Whole electrons as constraints: PS⁺ as its bond stretches, (10e, 8o)

The bond length is set to r = 1.83, 3.7, 4.6 and 5.9 Å. At each point H is the Coulomb Hamiltonian of 10 electrons in the 8 active orbitals of a ¹A₁ CASSCF/cc-pVDZ solution, with 10 inner orbitals (6 a₁, 2 b₁, 2 b₂) kept full. This finite model is defined by its integrals in double precision, and its lower bounds say nothing about the continuum.

The active orbitals are rotated to diagonalize their Löwdin population on one side of the bond, A (P), assigned to A if that exceeds ½, and made natural within each side. At 5.9 Å, A has orbitals 1, 2, 3 and 4 of these (C2v labels):
1 (a₁): P 3sσ
2 (b₁): P 3pπ
3 (b₂): P 3pπ
4 (a₁): P 3pσ
5 (a₁): S 3sσ
6 (a₁): S 3pσ
7 (b₁): S 3pπ
8 (b₂): S 3pπ

E(r) is H's lowest singlet eigenvalue, in millihartree (mEh) from −738.073 hartree, and the stretching energy is E(5.9 Å) − E(1.83 Å). Do the density-matrix lower bounds share out fractions of an electron, and what does it buy to forbid that?

Energy bounds are rounded outwards (lower ones down, upper ones up). The gaps and percentages that follow come from the printed numbers, and are rounded up where marked ≤.

⟨H⟩ is linear in the one- and two-electron density matrices (the moments), so its minimum under conditions that every state obeys is a lower bound, here certified in interval arithmetic. The minimizing moments are called the optimum. With annihilators a, occupations n = a†a and their total N, ⟨B†B⟩ ≥ 0 for any linear combination B of monomials aa (D), a†a† (Q) or a†a (G). For aaa (T1) or a†aa (T2), the three-electron terms cancel in ⟨B†B + BB†⟩ ≥ 0. The moments are spin-invariant, and obey the sum rules ⟨X(N − 10)⟩ = ⟨XS_z⟩ = 0 for X = 1 or a†a.

A count K, meaning a sum of occupations with integer coefficients, has integer eigenvalues, so ⟨(K − j)(K − j − 1)⟩ ≥ 0 for every whole j. This cut is linear in the moments. It says that if ⟨K⟩ has the fractional part f, then K's variance is at least f(1 − f), where G only asks for 0.

Full CI gives a numerically exact trial state Ψ, and a stretching energy of 205.436 mEh. Each lower bound below is followed by its gap to the trial energy, as a share of that. N_A counts the active electrons on A, and is listed by its mean and variance (rounded and uncertified). A ! marks a variance that no state could have.
r | E ≤ | N_A in Ψ | E ≥ by DQG | its N_A | E ≥ by DQG+T1+T2 | its N_A
1.83 Å | −0.430 | 4.503, 0.763 | −10.19 (4.8%) | 4.508, 0.716 | −1.252 (0.40%) | 4.504, 0.754
3.7 Å | 188.833 | 4.762, 0.186 | 162.5 (13%) | 4.614, 0.073 ! | 170.79 (8.8%) | 4.628, 0.061 !
4.6 Å | 202.787 | 4.976, 0.024 | 171.3 (15%) | 4.659, 0.007 ! | 173.2 (14%) | 4.664, 0.005 !
5.9 Å | 205.006 | 5.000, 0.000 | 167.5 (18%) | 4.647, 0.000 ! | 168.6 (18%) | 4.651, 0.000 !
So at 5.9 Å, DQG and DQG+T1+T2 share the charge between the sides as no state or mixture of states could.

At 5.9 Å, Ψ has the leading weights |21112111⟩ 0.9997, |21102211⟩ 0.0003 (digits are occupations), and the mean occupations 2.00, 1.00, 1.00, 1.00, 2.00, 1.00, 1.00, 1.00. The DQG optimum has 1.99, 0.83, 0.83, 1.01, 2.00, 1.25, 1.05, 1.05. A search over coefficients 0 and ±1 now adds, one at a time, cuts that are violated by over 0.001 (n with no arrow counts both spins). Each line describes the optimum under the cuts above it, only the first few are shown, and a sum marked ≈ was taken before rounding. From DQG, each line's cut is the best of up to six tried, except an opening one for N_A.

From DQG, where E ≥ 167.5:
K = N_A = n₁ + n₂ + n₃ + n₄ has the mean 1.987 + 0.827 + 0.827 + 1.006 ≈ 4.647 and, from its terms' variances and covariances, the variance 0.026 + 0.148 + 0.148 + 0.010 + 2(−0.008 − 0.008 − 0.009 − 0.140 + 0.000 + 0.000) ≈ 0.000, below 0.647×0.353 = 0.228 (in Ψ, 5.000 and 0.000). Imposing ⟨(K − 4)(K − 5)⟩ ≥ 0 gives E ≥ 204.992, with 99.96% of the gap closed.

From DQG+T1+T2, where E ≥ 168.6:
K = N_A = n₁ + n₂ + n₃ + n₄ has the mean 4.651 and the variance 0.000, below 0.651×0.349 = 0.227 (in Ψ, 5.000 and 0.000). Imposing ⟨(K − 4)(K − 5)⟩ ≥ 0 gives E ≥ 205.004, with 99.99% of the gap closed.

At 3.7 Å, the orbitals are 1 [P 3sσ, a₁], 2 [P 3pπ, b₁], 3 [P 3pπ, b₂], 4 [P 3pσ, a₁], 5 [S 3sσ, a₁], 6 [S 3pσ, a₁], 7 [S 3pπ, b₁] and 8 [S 3pπ, b₂], with the first 4 on A. Ψ has the leading weights |21112111⟩ 0.757, |21102211⟩ 0.226, |20112121⟩ 0.0044, |21012112⟩ 0.0044, and the mean occupations 1.99, 1.00, 1.00, 0.78, 2.00, 1.23, 1.00, 1.00. The DQG optimum has 1.98, 0.95, 0.95, 0.72, 2.00, 1.29, 1.05, 1.05.

From DQG, where E ≥ 162.5:
K = N_A = n₁ + n₂ + n₃ + n₄ has the mean 1.984 + 0.953 + 0.953 + 0.724 ≈ 4.614 and, from its terms' variances and covariances, the variance 0.031 + 0.049 + 0.049 + 0.245 + 2(−0.008 − 0.008 − 0.014 + 0.031 − 0.075 − 0.075) ≈ 0.073, below 0.614×0.386 = 0.237 (in Ψ, 4.762 and 0.186). Imposing ⟨(K − 4)(K − 5)⟩ ≥ 0 gives E ≥ 183.20, with 79% of the gap closed.
K = n₁↑ + n₂ + n₃ has the mean 2.9564 and the variance 0.0330, below 0.9564×0.0436 = 0.0417 (in Ψ, 2.9875 and 0.0137). Imposing ⟨(K − 2)(K − 3)⟩ ≥ 0 gains next to nothing.

From DQG+T1+T2, where E ≥ 170.79:
K = N_A = n₁ + n₂ + n₃ + n₄ has the mean 4.628 and the variance 0.061, below 0.628×0.372 = 0.234 (in Ψ, 4.762 and 0.186). Imposing ⟨(K − 4)(K − 5)⟩ ≥ 0 gives E ≥ 186.946, with 90% of the gap closed.

The lower bounds after a few rounds of such cuts, with the share of each gap that the cut for N_A alone closes, and that all of them close (– if the search found none violated by over 0.001 at the start, or there was no gap):
r | DQG and cuts | N_A alone | all cuts | DQG+T1+T2 and cuts | N_A alone | all cuts
1.83 Å | −10.09 (4.7%) | – | 1.0% | −1.252 (0.40%) | – | –
3.7 Å | 183.25 (2.7%) | 79% (E ≥ 183.20) | 79% | 186.946 (0.92%) | 90% (E ≥ 186.946) | 90%
4.6 Å | 202.219 (0.28%) | 98% (E ≥ 202.219) | 98% | 202.655 (0.064%) | 99.6% (E ≥ 202.655) | 99.6%
5.9 Å | 204.992 (0.0068%) | 99.96% (E ≥ 204.992) | 99.96% | 205.004 (≤ 0.00098%) | 99.99% (E ≥ 205.004) | 99.99%

At 5.9 Å, DQG with cuts (1.0 s, the whole search included) is tighter than DQG+T1+T2 without (4.1 s). In this orbital space the stretching energy is at least 167.5 − (−0.430) = 167.93 mEh by DQG, and at least 205.004 − (−0.430) = 205.434 by DQG+T1+T2 and cuts.